Cutting a C₁₂H₁₀ non-Kekulé diradical with two pentagons into fragments: lower bounds in the Hubbard model

The molecule is C₁₂H₁₀, with the SMILES [CH2]C([CH2])=C1C=CC2=CC(=C)C=C21. Its 12 carbons, numbered in that order, have one π orbital each, and the 13 bonds are 1–2–3, 4–5–…–10, 11–12, 2–4, 4–12, 7–12 and 9–11. The Hamiltonian is H = −t Σ hᵢⱼ + U Σ nᵢ↑nᵢ↓, where hᵢⱼ = Σσ (c†ᵢσ cⱼσ + h.c.) hops along a bond. Here t = 1 and U = 12, so energies are in units of t.

We bound E₀, the lowest energy of this finite lattice model with 12 π electrons, using interacting pieces of at most six atoms.

Bounds are rounded outwards (lower ones down, upper ones up). Gaps and percentages come from the printed numbers.

From above, the best determinant found, with Sᶻ = 1, gives −1.987 and a Lanczos vector of spin 1 over 853,776 determinants gives E₀ ≤ −2.683, with a hopping energy of −5.24. For a lower bound, put xᵢ = nᵢ − 1 and qᵢ = xᵢ²/2. Since Σxᵢ = 0, the on-site terms equal 12Σqᵢ, and any multiple μΣxᵢ can be subtracted. If H is cut into pieces, E₀ is at least the sum of their lowest eigenvalues, each taken over all electron numbers N and spins S (Anderson's bound).

Start with the bonds. Each term is shared equally among those of the 13 pieces that contain it. Here μ = 0. Like pieces share a row.

piece | how many | N, S | energy ≥
−h₁₂ + 12q₁ + 4q₂ | 3 | 2, 0 | −0.47214
−h₂₄ + 4(q₂ + q₄) | 3 | 2, 0 | −0.82843
−h₄₅ + 4q₄ + 6q₅ | 6 | 2, 0 | −0.70157
−h₅₆ + 6(q₅ + q₆) | 1 | 2, 0 | −0.60556

So E₀ ≥ −3×0.47214 − 3×0.82843 − 6×0.70157 − 0.60556 = −8.71669. The pieces' ground states disagree: ⟨q₂⟩ is 0.026 in {1, 2} but 0.073 in {2, 4} (the symmetry-averaged trial state has 0.024). Moving a little of a term to the piece where it contributes the higher energy raises the sum.

The next table tunes the shares, then adds a free-electron piece that spans the whole graph (its minimum is −Σ|one-electron levels|), and then lets overlapping pieces trade terms Sᵢ·Sⱼ, xᵢxⱼ and longer hops that cancel in the sum. Each entry has its own tuned μ. A piece that lies inside a larger one is dropped. A linking piece is a bond that those rings miss, with its neighbours if that makes at most six.

pieces | how many | atoms in each | equal | tuned | free piece | trades | gap/hopping energy | seconds
bonds | 13 | 2 | −8.717 | −8.412 | −8.348 | −8.348 | 108% | 2.1
stars (an atom and its neighbours) | 9 | 3–4 | −4.524 | −3.319 | −3.319 | −3.263 | 11% | 5.7
connected triples | 19 | 3 | −5.259 | −4.288 | −4.288 | −4.238 | 30% | 12
pentagons with linking pieces | 4 | 4–6 | −3.888 | −3.294 | −3.294 | −3.247 | 11% | 18
connected sets of four | 30 | 4 | −5.048 | −3.263 | −3.263 | −3.017 | 6.4% | 51
bonds with all their neighbours | 10 | 4–6 | −4.283 | −3.050 | −3.050 | −2.848 | 3.1% | 43

For the bonds with all their neighbours, the three steps remove 77%, 0% and 13% of the equal shares' gap. The connected sets of four end above the pentagons with linking pieces, although the latter have up to six atoms.

Here is a whole certificate on the bonds with all their neighbours, with the shares from the column “tuned” rounded. Here μ = 0. A piece's slack is its mean in the trial state less its bound.

piece | copies | N, S | energy ≥ | slack
−(h₁₂ + h₂₃) − 0.75h₂₄ − 0.18h₄₅ − 0.17h₄,₁₂ + 12(q₁ + q₃) + 11.87q₂ + 4.29q₄ + 0.21q₅ − 0.04q₁₂ | 1 | 5, 1/2 or 7, 1/2 | −0.701 | 0.034
−0.14h₂₄ − 0.43h₄₅ − 0.17h₄,₁₂ − 0.25h₅₆ + 0.07q₂ + 4q₄ + 5.68q₅ + 0.22q₆ + 0.15q₁₂ | 1 | 5, 1/2 | −0.239 | 0.040
−0.11h₂₄ − 0.14h₄₅ − 0.31h₄,₁₂ − 0.15h₇,₁₂ − 0.2h₁₁,₁₂ + 0.06q₂ + 3.25q₄ + 0.2q₅ + 0.53q₁₁ + 3.91q₁₂ | 1 | 6, 0 | −0.209 | 0.041
−0.25h₄₅ − 0.49h₅₆ − 0.2h₆₇ + 0.25q₄ + 5.69q₅ + 5.23q₆ − 0.05q₇ | 1 | 3, 1/2 or 5, 1/2 | −0.243 | 0.034
−0.15(h₄,₁₂ + h₇₈) − 0.13h₆₇ − 0.3h₇,₁₂ − 0.18h₁₁,₁₂ − 0.03q₄ + 0.16q₆ + 3.14q₇ + 0.32q₈ + 0.51q₁₁ + 3.6q₁₂ | 1 | 6, 0 | −0.216 | 0.046
−0.2h₄,₁₂ − 0.18h₇,₁₂ − 0.15h₉,₁₁ − 0.37h₁₁,₁₂ + 0.24q₄ + 0.16q₇ − 0.04q₉ + 4.2q₁₁ + 4.34q₁₂ | 1 | 5, 1/2 | −0.212 | 0.039
−0.26(h₅₆ + h₇₈) − 0.49h₆₇ − 0.21h₇,₁₂ + 0.22q₅ + 6.07q₆ + 5.05q₇ + 0.75q₈ − 0.02q₁₂ | 1 | 5, 1/2 | −0.297 | 0.046
−0.18h₆₇ − 0.34h₇₈ − 0.16h₇,₁₂ − 0.14h₈₉ + 0.32q₆ + 3.78q₇ + 4.12q₈ − 0.03q₉ + 0.14q₁₂ | 1 | 5, 1/2 | −0.190 | 0.032
−0.25h₇₈ − 0.56h₈₉ − 0.5h₉,₁₀ − 0.3h₉,₁₁ − 0.08q₇ + 6.52q₈ + 6.02q₉ + 6q₁₀ + 0.28q₁₁ | 1 | 4, 1 or 6, 1 | −0.378 | 0.033
−0.3h₈₉ − 0.5h₉,₁₀ − 0.55h₉,₁₁ − 0.25h₁₁,₁₂ + 0.29q₈ + 6.05q₉ + 6q₁₀ + 6.48q₁₁ − 0.08q₁₂ | 1 | 4, 1 or 6, 1 | −0.373 | 0.031

So E₀ ≥ −0.701 − 0.239 − 0.209 − 0.243 − 0.216 − 0.212 − 0.297 − 0.190 − 0.378 − 0.373 = −3.058. The slacks add up to 0.376, which is this certificate's gap up to rounding, and 12% of that lies in the piece on {4, 6, 7, 8, 11, 12}. The best entry in the table of all the cuts gives −2.848 ≤ E₀ ≤ −2.683.